# A lower bound from separate bonds, with squares for the couplings between them: two C–H σ bonds of dimethylzinc

Dimethylzinc (C₂H₆Zn, SMILES C[Zn]C, with its heavy atoms numbered from the left). Bond lengths in Å: C3–H7, C3–H9 1.09. We keep 4 electrons in 4 atom-centred combinations of RHF/def2-SVP orbitals, and freeze the other 44. They are 1 = sp(C3→H7), 2 = s(H7), 3 = sp(C3→H9), 4 = s(H9). Only the Coulomb integrals (pp|qq) and the larger exchange integrals (pq|pq) are kept, and the mean field of the others is included in h.

H = Σ h_pq E_pq + ½ Σ (pq|rs) (E_pq E_rs − δ_qr E_ps), where E_pq = a†_p↑ a_q↑ + a†_p↓ a_q↓. It is defined by these rounded integrals, in millihartree, with h_pq = h_qp and (pq|rs) = (qp|rs) = (rs|pq). Any others are zero.
h11 = −1919, h22 = −1484, h33 = −1919, h44 = −1484, h12 = −401, h13 = −45, h14 = −60, h23 = −60, h24 = −54, h34 = −401
(11|11) = 780, (11|22) = 494, (11|33) = 642, (11|44) = 380, (22|22) = 802, (22|33) = 380, (22|44) = 267, (33|33) = 780, (33|44) = 494, (44|44) = 803
(13|13) = 66

Proved bounds are rounded outwards, the gaps between them come from the printed numbers, and a number after “at most” is rounded up. Means, estimates and other approximate numbers below are rounded one at a time, so a list of them can miss its exact total in the last digit, and one that shows as zero may just be small. The bounds and gains that are used to compare choices come from unrounded coefficients, so a proof with rounded ones can differ from them. Choices that are combined are tuned again together, so their gains do not simply add.

The aim is to bound the lowest energy E of 4 electrons from below, while solving nothing larger than two orbitals. Write E12 for E_pq with p = 1 and q = 2, n1 = E11, T12 = E12 + E21, d1 = n1 (n1 − 1)/2 for double occupation, and |X|² = X†X.

An exchange integral K = (pq|pq) contributes −½ K n_p n_q − 2K S_p·S_q + K P_pq to H, where S_p is the spin in orbital p and P_pq = (E_pq² + E_qp²)/2 moves a pair. Between fragments, count its first term as part of the Coulomb repulsion.

## Choosing the fragments

Keep together pairs of orbitals that form bonds in the Hartree–Fock state, and give each fragment the number of electrons that it has there, rounded:
A: orbitals 1 and 2, joined by h12 = −401, with two electrons
B: orbitals 3 and 4, joined by h34 = −401, with two electrons
Solving each bond in the mean field of the rest gives occupations near m = (1.1, 0.9, 1.1, 0.9). The potential that these put on each orbital from the other fragments is (1011.9, 658.3, 1011.9, 658.3). Measure each fragment's excess of electrons Q, and each bond's dipole D, from them:
QA = n1 + n2 − 2, QB = n3 + n4 − 2
DA = (n1 − n2)/2 − 0.1, DB = (n3 − n4)/2 − 0.1

Then, with the mean field's double counting as the constant,
H = −1705.56 + HA + HB + W − 45 T13 − 60 T14 − 60 T23 − 54 T24 − 132 S1·S3 + 66 P13
HA = −907.1 n1 − 825.7 n2 + 780 d1 + 802 d2 + 494 n1 n2 − 401 T12
HB = −907.1 n3 − 825.7 n4 + 780 d3 + 803 d4 + 494 n3 n4 − 401 T34
W = 409 QA QB + 171 QA DB + 171 QB DA + 116 DA DB

## A trial state

Each bond's lowest singlet comes from a 3 × 3 matrix. With the electrons created in the order of their orbitals, up before down, the fragments' states are close to
φA = 46|20⟩ + 50|↑↓⟩ − 50|↓↑⟩ + 38|02⟩, with ⟨HA⟩ ≈ −1909.5 and ⟨DA²⟩ ≈ 0.41
φB = 46|20⟩ + 50|↑↓⟩ − 50|↓↑⟩ + 38|02⟩, with ⟨HB⟩ ≈ −1909.4 and ⟨DB²⟩ ≈ 0.41
From the unrounded means, their product Φ has an energy of about −5524.4. Mixing in a little of what the couplings do to it, in amounts that are tuned numerically with the whole of H, gives
ψ = (1 − 0.06 DA DB + 0.02 E14 + 0.03 E23 + 0.02 E32 + 0.03 E41) Φ
and summing exactly over its determinants shows that E ≤ −5526.0.

## A first bound

Each T lies between −2 and 2, so the hops between fragments contribute at least −438. Each P_pq − 2 S_p·S_q is at least −1, as its two parts act on different occupations, so the exchange contributes at least −66. W has only cross terms, and since 2xy ≥ −x² − y², it becomes a sum of squares once enough of each Q² and D² is added. What is added is subtracted from that fragment's Hamiltonian. The amounts are tuned numerically. A Q² costs nothing so long as the fragment still prefers its own number of electrons, but a D² costs its mean value, so the tuning keeps those small.

Completing squares exactly, with the last Q eliminated, confirms that
W + 494 QA² + 494 QB² + 84 DA² + 84 DB² ≥ 0.
Subtract from each fragment's Hamiltonian all the terms that were added for it to complete squares, and also μQ, with μ = 23, which changes nothing as the Q add up to zero. Its lowest levels with each number of electrons, rounded down, are then these.

| fragment | 0 | 1 | 2 | 3 | 4 |
| --- | --- | --- | --- | --- | --- |
| A | −1930.9 | −1761.6 | −1944.9 | −1762.4 | −1930.5 |
| B | −1930.9 | −1761.6 | −1944.8 | −1762.0 | −1929.5 |

Adding the lowest of each gives E ≥ −1705.56 − 438 − 66 − 1944.9 − 1944.8 = −6099.26.

The lower bound is at most 573.3 below the upper bound. Evaluating each nonnegative part in ψ shows where that slack lies.

| part | slack |
| --- | --- |
| the bound on the hops | 437.3 |
| the bound on the exchange | 66.0 |
| the quadratic form | 66.8 |
| fragment A, above its lowest level | 1.5 |
| fragment B, above its lowest level | 1.6 |
| rounding of the total and of the rows above | 0.1 |

## What to improve

The couplings lower the energy from Φ to ψ by only about 1.6, as they act at second order, while this bound pays for them at first order. The cure is to use squares whose large part gives zero on Φ.

For the hops, it may help to use each bond's bonding and antibonding orbitals, which are nearly full and nearly empty unless the bond is stretched. Name them after the bond, with a star for antibonding. Before normalizing, simple ones are
A = (1, 1) and A* = (1, −1) on orbitals 1 and 2, with ⟨nA*⟩ ≈ 0.02 in φA
B = (1, 1) and B* = (1, −1) on orbitals 3 and 4, with ⟨nB*⟩ ≈ 0.02 in φB
Between the normalized orbitals, the hops are
−109.5 T(A, B) + 4.5 T(A, B*) + 4.5 T(A*, B) + 10.5 T(A*, B*)

With the best coefficients, better squares would gain this much (computed, not proved).

| better squares for | gain |
| --- | --- |
| the hops as they stand | 207.5 |
| the hops in terms of bonding and antibonding orbitals | 429.5 |
| the exchange | 52.5 |
| the dipoles | 66.7 |

Combined with the exchange and the dipoles, the two ways of treating the hops would gain about 367.9 and 556.3 in all, when tuned together. Treat the hops in terms of bonding and antibonding orbitals, the exchange and the dipoles.

Besides rounding, two things can make a proof fall short: its tuning leaves safety margins, and it doesn't split a coupling between two fragments if either unrounded part would be under a fifth of it.

## Squares for the hops that Pauli's principle blocks

A hop τ T between two nearly full orbitals p and q can hardly act. Summing over spin, |α a_p† − τ a_q†|²/α = τ T_pq + α (2 − n_p) + (τ²/α)(2 − n_q), in which both new terms nearly vanish on Φ. Between two nearly empty orbitals, use |α a_p + τ a_q|²/α in the same way. With α tuned, and rounding up,
−109.5 T(A, B) + 109(2 − nA) + 110.1(2 − nB) ≥ 0
10.5 T(A*, B*) + 10 nA* + 11.1 nB* ≥ 0

## Squares for the charge transfer

Let [Q > 0] and [Q < 0] project on too many and too few electrons in the fragment of orbital p. Removing an electron from p either starts from Q > 0 or ends at Q < 0, so, summing over spin,
|α a_p [Q > 0] + τ a_q|²/α + |α′ a_p† [Q < 0] − τ a_q†|²/α′ = τ T_pq + α n_p [Q > 0] + (τ²/α) n_q + α′ (2 − n_p) [Q < 0] + (τ²/α′)(2 − n_q).
The terms with α and α′ act only on ionized fragments, whose levels have room to come down. A hop's coefficient can be split into a part τ for each of its ends, to use the room in both fragments. With tuned values, and rounding up,
4.5 T(A, B*) + 15 nA [QA > 0] + 1.4 nB* + 132(2 − nA) [QA < 0] + 0.2(2 − nB*) ≥ 0
4.5 T(A*, B) + 15 nB [QB > 0] + 1.4 nA* + 132(2 − nB) [QB < 0] + 0.2(2 − nA*) ≥ 0

## Squares for the exchange

The spin S_p of one orbital in a bond turns the bond's singlet into its triplet. So does the anti-Hermitian spin current S_pq − S_qp, where S_pq = ½ a_p† σ a_q with σ the Pauli matrices. A combination Y of the two annihilates the singlet if, apart from its sign, the current's coefficient is the covalent amplitude divided by the sum of the ionic ones. Rounding that gives
Y1 = S1 − 0.6(S12 − S21)
Y3 = S3 − 0.6(S34 − S43)

For a spin S_r in another fragment, summing over components, |α Y_p + ½ τ S_r|²/α = τ S_p·S_r + α |Y_p|² + (τ²/4α) S_r², and α can grow until an excited level of p's fragment comes down to its ground state. With tuned values, and rounding up,
−66 S1·S3 + 300|Y1|² + 3.7 S3² ≥ 0
−66 S1·S3 + 299|Y3|² + 3.7 S1² ≥ 0

Removing a pair from orbital p, with b_p = a_p↓ a_p↑, either starts from Q > 0 in its fragment or ends at Q < −1. With brackets for the projectors on these, and e_p = 1 − n_p + d_p for an empty orbital, the squares |α b_p [Q > 0] + τ b_q|²/α + |α′ b_p† [Q < −1] + τ b_q†|²/α′ give, after rounding up,
33 P13 + 352 d1 [QA > 0] + 3.1 d3 + 372 e1 [QA < −1] + 3 e3 ≥ 0
33 P13 + 352 d3 [QB > 0] + 3.1 d1 + 373 e3 [QB < −1] + 3 e1 ≥ 0

## Squares for the dispersion

Give half of each product of two dipoles to each of its bonds. The terms of W with a dipole are then Σ D V, where the fields are
VA = 171 QB + 58 DB
VB = 171 QA + 58 DA
D doesn't vanish on a bond's state φ, but the anti-Hermitian current E_pq − E_qp excites φ in nearly the same way. So R = D + y (E_pq − E_qp) nearly annihilates it, when y minimizes the length of Rφ:
RA = DA − 0.42(E12 − E21), with ⟨|RA|²⟩ ≈ 0.001 in φA
RB = DB − 0.42(E34 − E43), with ⟨|RB|²⟩ ≈ 0.001 in φB
The current drops out of the cross term of the square w |R + V/2w|² = w |R|² + D V + V²/4w, because it commutes with V. That replaces D V by −V²/4w, a polarization energy, and subtracts w |R|² from the bond's Hamiltonian. So w can grow until that brings one of the bond's other levels down to φ. Tuning all the coefficients together gives w = 268 for A and w = 268 for B. What is left of W is its terms with two Q, which we call W′.

## The improved bound

Completing squares exactly, with the last Q eliminated, confirms that
W′ − VA²/1072 − VB²/1072 + 299 QA² + 299 QB² + 5 DA² + 5 DB² ≥ 0.
Subtract from each fragment's Hamiltonian all the terms that were added for it to complete squares, and also μQ, with μ = 75, which changes nothing as the Q add up to zero. Its lowest levels with each number of electrons, rounded down, are then these.

| fragment | 0 | 1 | 2 | 3 | 4 |
| --- | --- | --- | --- | --- | --- |
| A | −1906.2 | −1901.3 | −1918.6 | −1913.0 | −1664.3 |
| B | −1909.4 | −1902.4 | −1918.6 | −1914.2 | −1665.5 |

Adding the lowest of each gives E ≥ −1705.56 − 1918.6 − 1918.6 = −5542.76.

The lower bound is at most 16.8 below the upper bound. Evaluating each nonnegative part in ψ shows where that slack lies.

| part | slack |
| --- | --- |
| the squares for T(A, B) | 3.8 |
| the squares for T(A, B*) | 0.3 |
| the squares for T(A*, B) | 0.3 |
| the squares for T(A*, B*) | 0.4 |
| the squares for S1·S3 | 3.3 |
| the squares for P13 | 2.6 |
| the square with RA | 0.6 |
| the square with RB | 0.6 |
| the quadratic form | 1.6 |
| fragment A, above its lowest level | 1.5 |
| fragment B, above its lowest level | 1.7 |
| rounding of the total and of the rows above | 0.1 |

## Result

So, rounding outwards, −5542.8 ≤ E ≤ −5526.0 is proved for this Hamiltonian. The window is 16.8 millihartree wide. Diagonalizing in floating point gives E ≈ −5527.2, which isn't part of the proof.

# The same method for two C–H σ bonds of dimethylzinc with its C3–H9 bond stretched to 1.50 Å

Dimethylzinc (C₂H₆Zn, SMILES C[Zn]C, with its heavy atoms numbered from the left), with its C3–H9 bond stretched from 1.09 to 1.50 Å. Bond lengths in Å: C3–H7 1.09. We keep 4 electrons in 4 atom-centred combinations of RHF/def2-SVP orbitals, and freeze the other 44. They are 1 = sp(C3→H7), 2 = s(H7), 3 = sp(C3→H9), 4 = s(H9). Only the Coulomb integrals (pp|qq) and the larger exchange integrals (pq|pq) are kept, and the mean field of the others is included in h.

H = Σ h_pq E_pq + ½ Σ (pq|rs) (E_pq E_rs − δ_qr E_ps), where E_pq = a†_p↑ a_q↑ + a†_p↓ a_q↓. It is defined by these rounded integrals, in millihartree, with h_pq = h_qp and (pq|rs) = (qp|rs) = (rs|pq). Any others are zero.
h11 = −1830, h22 = −1444, h33 = −1758, h44 = −1366, h12 = −404, h13 = −45, h14 = −37, h23 = −28, h24 = −34, h34 = −214
(11|11) = 791, (11|22) = 498, (11|33) = 611, (11|44) = 312, (22|22) = 804, (22|33) = 372, (22|44) = 234, (33|33) = 689, (33|44) = 390, (44|44) = 709
(13|13) = 62

The aim is to bound the lowest energy E of 4 electrons from below, while solving nothing larger than two orbitals.

## Choosing the fragments

Keep together pairs of orbitals that form bonds in the Hartree–Fock state, and give each fragment the number of electrons that it has there, rounded:
A: orbitals 1 and 2, joined by h12 = −404, with two electrons
B: orbitals 3 and 4, joined by h34 = −214, with two electrons
Solving each bond in the mean field of the rest gives occupations near m = (1.1, 0.9, 1, 1). The potential that these put on each orbital from the other fragments is (892, 606, 972.8, 553.8). Measure each fragment's excess of electrons Q, and each bond's dipole D, from them:
QA = n1 + n2 − 2, QB = n3 + n4 − 2
DA = (n1 − n2)/2 − 0.1, DB = (n3 − n4)/2

Then, with the mean field's double counting as the constant,
H = −1526.6 + HA + HB + W − 45 T13 − 37 T14 − 28 T23 − 34 T24 − 124 S1·S3 + 62 P13
HA = −938 n1 − 838 n2 + 791 d1 + 804 d2 + 498 n1 n2 − 404 T12
HB = −785.2 n3 − 812.2 n4 + 689 d3 + 709 d4 + 390 n3 n4 − 214 T34
W = 374.5 QA QB + 203 QA DB + 143 QB DA + 130 DA DB

## A trial state

Each bond's lowest singlet comes from a 3 × 3 matrix. With the electrons created in the order of their orbitals, up before down, the fragments' states are close to
φA = 47|20⟩ + 50|↑↓⟩ − 50|↓↑⟩ + 37|02⟩, with ⟨HA⟩ ≈ −1954.7 and ⟨DA²⟩ ≈ 0.41
φB = 34|20⟩ + 50|↑↓⟩ − 50|↓↑⟩ + 36|02⟩, with ⟨HB⟩ ≈ −1508.1 and ⟨DB²⟩ ≈ 0.33
From the unrounded means, their product Φ has an energy of about −4989.4. Mixing in a little of what the couplings do to it, in amounts that are tuned numerically with the whole of H, gives
ψ = (1 − 0.07 DA DB + 0.02 E13 + 0.03 E31 + 0.03 E32 + 0.03 E41 + 0.02 E42) Φ
and summing exactly over its determinants shows that E ≤ −4991.2.

## A first bound

Each T lies between −2 and 2, so the hops between fragments contribute at least −288. Each P_pq − 2 S_p·S_q is at least −1, as its two parts act on different occupations, so the exchange contributes at least −62.

Completing squares exactly, with the last Q eliminated, confirms that
W + 481 QA² + 337 QB² + 89 DA² + 110 DB² ≥ 0.
Subtract from each fragment's Hamiltonian all the terms that were added for it to complete squares, and also μQ, with μ = −26, which changes nothing as the Q add up to zero. Its lowest levels with each number of electrons, rounded down, are then these.

| fragment | 0 | 1 | 2 | 3 | 4 |
| --- | --- | --- | --- | --- | --- |
| A | −1976.9 | −1824.3 | −1992.2 | −1755.5 | −1837.9 |
| B | −1400.0 | −1403.7 | −1547.6 | −1469.7 | −1532.8 |

Adding the lowest of each gives E ≥ −1526.6 − 288 − 62 − 1992.2 − 1547.6 = −5416.4.

The lower bound is at most 425.2 below the upper bound.

| part | slack |
| --- | --- |
| the bound on the hops | 287.2 |
| the bound on the exchange | 62.0 |
| the quadratic form | 70.3 |
| fragment A, above its lowest level | 1.9 |
| fragment B, above its lowest level | 3.8 |

## What to improve

The couplings lower the energy from Φ to ψ by only about 1.8, as they act at second order, while this bound pays for them at first order.

For the hops, it may help to use each bond's bonding and antibonding orbitals, which are nearly full and nearly empty unless the bond is stretched. Before normalizing, simple ones are
A = (1, 1) and A* = (1, −1) on orbitals 1 and 2, with ⟨nA*⟩ ≈ 0.02 in φA
B = (1, 1) and B* = (1, −1) on orbitals 3 and 4, with ⟨nB*⟩ ≈ 0.06 in φB
Between the normalized orbitals, the hops are
−72 T(A, B) − T(A, B*) − 10 T(A*, B) − 7 T(A*, B*)

With the best coefficients, better squares would gain this much (computed, not proved).

| better squares for | gain |
| --- | --- |
| the hops as they stand | 144.3 |
| the hops in terms of bonding and antibonding orbitals | 279.7 |
| the exchange | 47.9 |
| the dipoles | 72.7 |

Combined with the exchange and the dipoles, the two ways of treating the hops would gain about 298.6 and 405.6 in all, when tuned together. Treat the hops in terms of bonding and antibonding orbitals, the exchange and the dipoles.

## Squares for the hops that Pauli's principle blocks

With α tuned, and rounding up,
−72 T(A, B) + 92.1(2 − nA) + 56.3(2 − nB) ≥ 0
−7 T(A*, B*) + 8.9 nA* + 5.6 nB* ≥ 0

## Squares for the charge transfer

With tuned values, and rounding up,
−T(A, B*) + 26 nB* [QB > 0] + 0.1 nA + 4.5(2 − nB*) [QB < 0] + 0.3(2 − nA) ≥ 0
−4.5 T(A*, B) + 88 nA* [QA > 0] + 0.3 nB + 24(2 − nA*) [QA < 0] + 0.9(2 − nB) ≥ 0
−5.5 T(A*, B) + 21 nB [QB > 0] + 1.5 nA* + 141(2 − nB) [QB < 0] + 0.3(2 − nA*) ≥ 0

## Squares for the exchange

The spin S_p of one orbital in a bond turns the bond's singlet into its triplet. So does the anti-Hermitian spin current S_pq − S_qp, where S_pq = ½ a_p† σ a_q with σ the Pauli matrices. A combination Y of the two annihilates the singlet if, apart from its sign, the current's coefficient is the covalent amplitude divided by the sum of the ionic ones. Rounding that gives
Y1 = S1 − 0.6(S12 − S21)

With tuned values, and rounding up,
−124 S1·S3 + 458|Y1|² + 8.4 S3² ≥ 0

Removing a pair from orbital p, with b_p = a_p↓ a_p↑, either starts from Q > 0 in its fragment or ends at Q < −1. With brackets for the projectors on these, and e_p = 1 − n_p + d_p for an empty orbital, the squares |α b_p [Q > 0] + τ b_q|²/α + |α′ b_p† [Q < −1] + τ b_q†|²/α′ give
62 P13 + 346 d1 [QA > 0] + 11.2 d3 + 645 e1 [QA < −1] + 6 e3 ≥ 0

## Squares for the dispersion

The terms of W with a dipole are then Σ D V, where the fields are
VA = 143 QB + 65 DB
VB = 203 QA + 65 DA
D doesn't vanish on a bond's state φ, but the anti-Hermitian current E_pq − E_qp excites φ in nearly the same way. So R = D + y (E_pq − E_qp) nearly annihilates it, when y minimizes the length of Rφ:
RA = DA − 0.42(E12 − E21), with ⟨|RA|²⟩ ≈ 0.000 in φA
RB = DB − 0.35(E34 − E43), with ⟨|RB|²⟩ ≈ 0.000 in φB
Tuning all the coefficients together gives w = 223 for A and w = 288 for B.

## The improved bound

Completing squares exactly, with the last Q eliminated, confirms that
W′ − VA²/892 − VB²/1152 + 273 QA² + 281 QB² + 6 DA² + 7 DB² ≥ 0.
Subtract from each fragment's Hamiltonian all the terms that were added for it to complete squares, and also μQ, with μ = 13, which changes nothing as the Q add up to zero. Its lowest levels with each number of electrons, rounded down, are then these.

| fragment | 0 | 1 | 2 | 3 | 4 |
| --- | --- | --- | --- | --- | --- |
| A | −1946.7 | −1931.9 | −1961.4 | −1953.9 | −1628.3 |
| B | −1509.4 | −1508.1 | −1522.9 | −1516.3 | −1503.8 |

Adding the lowest of each gives E ≥ −1526.6 − 1961.4 − 1522.9 = −5010.9.

The lower bound is at most 19.7 below the upper bound.

| part | slack |
| --- | --- |
| the squares for T(A, B) | 5.1 |
| the squares for T(A, B*) | 0.2 |
| the squares for T(A*, B) | 1.0 |
| the squares for T(A*, B*) | 0.5 |
| the squares for S1·S3 | 4.3 |
| the squares for P13 | 2.8 |
| the square with RA | 0.7 |
| the square with RB | 0.7 |
| the quadratic form | 1.7 |
| fragment A, above its lowest level | 1.6 |
| fragment B, above its lowest level | 1.1 |

## Result

So −5010.9 ≤ E ≤ −4991.2 is proved for this Hamiltonian. The window is 19.7 millihartree wide. Diagonalizing in floating point gives E ≈ −4992.6, which isn't part of the proof.

# The same method for two C–H σ bonds of dimethylzinc with its C3–H9 bond stretched to 2.65 Å

Dimethylzinc (C₂H₆Zn, SMILES C[Zn]C, with its heavy atoms numbered from the left), with its C3–H9 bond stretched from 1.09 to 2.65 Å. Bond lengths in Å: C3–H7 1.09. We keep 4 electrons in 4 atom-centred combinations of RHF/def2-SVP orbitals, and freeze the other 44. They are 1 = sp(C3→H7), 2 = s(H7), 3 = p(C3→H9), 4 = s(H9). Only the Coulomb integrals (pp|qq) and the larger exchange integrals (pq|pq) are kept, and the mean field of the others is included in h.

H = Σ h_pq E_pq + ½ Σ (pq|rs) (E_pq E_rs − δ_qr E_ps), where E_pq = a†_p↑ a_q↑ + a†_p↓ a_q↓. It is defined by these rounded integrals, in millihartree, with h_pq = h_qp and (pq|rs) = (qp|rs) = (rs|pq). Any others are zero.
h11 = −1673, h22 = −1362, h33 = −1498, h44 = −1068, h12 = −404, h13 = −27, h14 = −3, h23 = 16, h24 = −10, h34 = −63
(11|11) = 802, (11|22) = 503, (11|33) = 579, (11|44) = 204, (22|22) = 809, (22|33) = 364, (22|44) = 169, (33|33) = 583, (33|44) = 237, (44|44) = 563
(13|13) = 59

The aim is to bound the lowest energy E of 4 electrons from below, while solving nothing larger than two orbitals.

## Choosing the fragments

Keep together pairs of orbitals that form bonds in the Hartree–Fock state, and give each fragment the number of electrons that it has there, rounded:
A: orbitals 1 and 2, joined by h12 = −404, with two electrons
B: orbitals 3 and 4, joined by h34 = −63, with two electrons
Solving each bond in the mean field of the rest gives occupations near m = (1.1, 0.9, 0.9, 1.1). The potential that these put on each orbital from the other fragments is (718.95, 513.5, 932.05, 376.5). Measure each fragment's excess of electrons Q, and each bond's dipole D, from them:
QA = n1 + n2 − 2, QB = n3 + n4 − 2
DA = (n1 − n2)/2 − 0.1, DB = (n3 − n4)/2 + 0.1

Then, with the mean field's double counting as the constant,
H = −1252.995 + HA + HB + W − 27 T13 − 3 T14 + 16 T23 − 10 T24 − 118 S1·S3 + 59 P13
HA = −954.05 n1 − 848.5 n2 + 802 d1 + 809 d2 + 503 n1 n2 − 404 T12
HB = −565.95 n3 − 691.5 n4 + 583 d3 + 563 d4 + 237 n3 n4 − 63 T34
W = 321.625 QA QB + 270.25 QA DB + 110.25 QB DA + 150.5 DA DB

## A trial state

Each bond's lowest singlet comes from a 3 × 3 matrix. With the electrons created in the order of their orbitals, up before down, the fragments' states are close to
φA = 46|20⟩ + 50|↑↓⟩ − 50|↓↑⟩ + 37|02⟩, with ⟨HA⟩ ≈ −1975.3 and ⟨DA²⟩ ≈ 0.40
φB = 12|20⟩ + 50|↑↓⟩ − 50|↓↑⟩ + 25|02⟩, with ⟨HB⟩ ≈ −1067.8 and ⟨DB²⟩ ≈ 0.13
From the unrounded means, their product Φ has an energy of about −4296.1. Mixing in a little of what the couplings do to it, in amounts that are tuned numerically with the whole of H, gives
ψ = (1 − 0.09 DA DB + 0.04 E13 − 0.02 E23) Φ
and summing exactly over its determinants shows that E ≤ −4297.9.

## A first bound

Each T lies between −2 and 2, so the hops between fragments contribute at least −112. Each P_pq − 2 S_p·S_q is at least −1, as its two parts act on different occupations, so the exchange contributes at least −59.

Completing squares exactly, with the last Q eliminated, confirms that
W + 457 QA² + 208 QB² + 88 DA² + 174 DB² ≥ 0.
Subtract from each fragment's Hamiltonian all the terms that were added for it to complete squares, and also μQ, with μ = −84, which changes nothing as the Q add up to zero. Its lowest levels with each number of electrons, rounded down, are then these.

| fragment | 0 | 1 | 2 | 3 | 4 |
| --- | --- | --- | --- | --- | --- |
| A | −1996.9 | −1871.6 | −2012.2 | −1695.0 | −1643.0 |
| B | −1001.8 | −1043.7 | −1101.8 | −1092.3 | −1086.7 |

Adding the lowest of each gives E ≥ −1252.995 − 112 − 59 − 2012.2 − 1101.8 = −4537.995.

The lower bound is at most 240.1 below the upper bound.

| part | slack |
| --- | --- |
| the bound on the hops | 110.0 |
| the bound on the exchange | 59.0 |
| the quadratic form | 56.6 |
| fragment A, above its lowest level | 2.3 |
| fragment B, above its lowest level | 12.2 |

## What to improve

The couplings lower the energy from Φ to ψ by only about 1.8, as they act at second order, while this bound pays for them at first order.

For the hops, it may help to use each bond's bonding and antibonding orbitals, which are nearly full and nearly empty unless the bond is stretched. Before normalizing, simple ones are
A = (1, 1) and A* = (1, −1) on orbitals 1 and 2, with ⟨nA*⟩ ≈ 0.02 in φA
B = (1, 1) and B* = (1, −1) on orbitals 3 and 4, with ⟨nB*⟩ ≈ 0.36 in φB
Between the normalized orbitals, the hops are
−12 T(A, B) + T(A, B*) − 18 T(A*, B) − 25 T(A*, B*)

With the best coefficients, better squares would gain this much (computed, not proved).

| better squares for | gain |
| --- | --- |
| the hops as they stand | 71.0 |
| the hops in terms of bonding and antibonding orbitals | 100.5 |
| the exchange | 43.2 |
| the dipoles | 61.0 |

Combined with the exchange and the dipoles, the two ways of treating the hops would gain about 187.0 and 209.5 in all, when tuned together. Treat the hops in terms of bonding and antibonding orbitals, the exchange and the dipoles.

## Squares for the hops that Pauli's principle blocks

With α tuned, and rounding up,
−12 T(A, B) + 28(2 − nA) + 5.2(2 − nB) ≥ 0
−25 T(A*, B*) + 72 nA* + 8.7 nB* ≥ 0

Bond B doesn't fit that premise well: 2 − nB and nB* both have a mean of about 0.36 in Φ, so its terms don't nearly vanish, and its squares, though still valid, can leave more slack.

## Squares for the charge transfer

With tuned values, and rounding up,
T(A, B*) + 6.4 nA [QA > 0] + 0.2 nB* + 7.3(2 − nA) [QA < 0] + 0.2(2 − nB*) ≥ 0
−11.5 T(A*, B) + 143 nA* [QA > 0] + nB + 36(2 − nA*) [QA < 0] + 3.7(2 − nB) ≥ 0
−6.5 T(A*, B) + 6.1 nB [QB > 0] + 7 nA* + 61(2 − nB) [QB < 0] + 0.7(2 − nA*) ≥ 0

## Squares for the exchange

The spin S_p of one orbital in a bond turns the bond's singlet into its triplet. So does the anti-Hermitian spin current S_pq − S_qp, where S_pq = ½ a_p† σ a_q with σ the Pauli matrices. A combination Y of the two annihilates the singlet if, apart from its sign, the current's coefficient is the covalent amplitude divided by the sum of the ionic ones. Rounding that gives
Y1 = S1 − 0.6(S12 − S21)

With tuned values, and rounding up,
−118 S1·S3 + 334|Y1|² + 10.5 S3² ≥ 0

Removing a pair from orbital p, with b_p = a_p↓ a_p↑, either starts from Q > 0 in its fragment or ends at Q < −1. With brackets for the projectors on these, and e_p = 1 − n_p + d_p for an empty orbital, the squares |α b_p [Q > 0] + τ b_q|²/α + |α′ b_p† [Q < −1] + τ b_q†|²/α′ give
59 P13 + 205 d1 [QA > 0] + 17 d3 + 329 e1 [QA < −1] + 10.6 e3 ≥ 0

## Squares for the dispersion

The terms of W with a dipole are then Σ D V, where the fields are
VA = 110.25 QB + 75.25 DB
VB = 270.25 QA + 75.25 DA
D doesn't vanish on a bond's state φ, but the anti-Hermitian current E_pq − E_qp excites φ in nearly the same way. So R = D + y (E_pq − E_qp) nearly annihilates it, when y minimizes the length of Rφ:
RA = DA − 0.41(E12 − E21), with ⟨|RA|²⟩ ≈ 0.000 in φA
RB = DB − 0.18(E34 − E43), with ⟨|RB|²⟩ ≈ 0.010 in φB
Tuning all the coefficients together gives w = 314 for A and w = 214 for B.

## The improved bound

Completing squares exactly, with the last Q eliminated, confirms that
W′ − VA²/1256 − VB²/856 + 339 QA² + 159 QB² + 15 DA² + 8 DB² ≥ 0.
Subtract from each fragment's Hamiltonian all the terms that were added for it to complete squares, and also μQ, with μ = −69, which changes nothing as the Q add up to zero. Its lowest levels with each number of electrons, rounded down, are then these.

| fragment | 0 | 1 | 2 | 3 | 4 |
| --- | --- | --- | --- | --- | --- |
| A | −1970.3 | −1979.4 | −1985.5 | −1979.1 | −1865.2 |
| B | −927.1 | −1085.1 | −1089.8 | −1084.7 | −970.2 |

Adding the lowest of each gives E ≥ −1252.995 − 1985.5 − 1089.8 = −4328.295.

The lower bound is at most 30.4 below the upper bound.

| part | slack |
| --- | --- |
| the squares for T(A, B) | 2.5 |
| the squares for T(A, B*) | 0.4 |
| the squares for T(A*, B) | 3.2 |
| the squares for T(A*, B*) | 4.4 |
| the squares for S1·S3 | 6.9 |
| the squares for P13 | 1.8 |
| the square with RA | 0.3 |
| the square with RB | 4.2 |
| the quadratic form | 3.9 |
| fragment A, above its lowest level | 0.5 |
| fragment B, above its lowest level | 2.2 |
| rounding of the total and of the rows above | 0.1 |

## Result

So, rounding outwards, −4328.3 ≤ E ≤ −4297.9 is proved for this Hamiltonian. The window is 30.4 millihartree wide. Diagonalizing in floating point gives E ≈ −4299.9, which isn't part of the proof.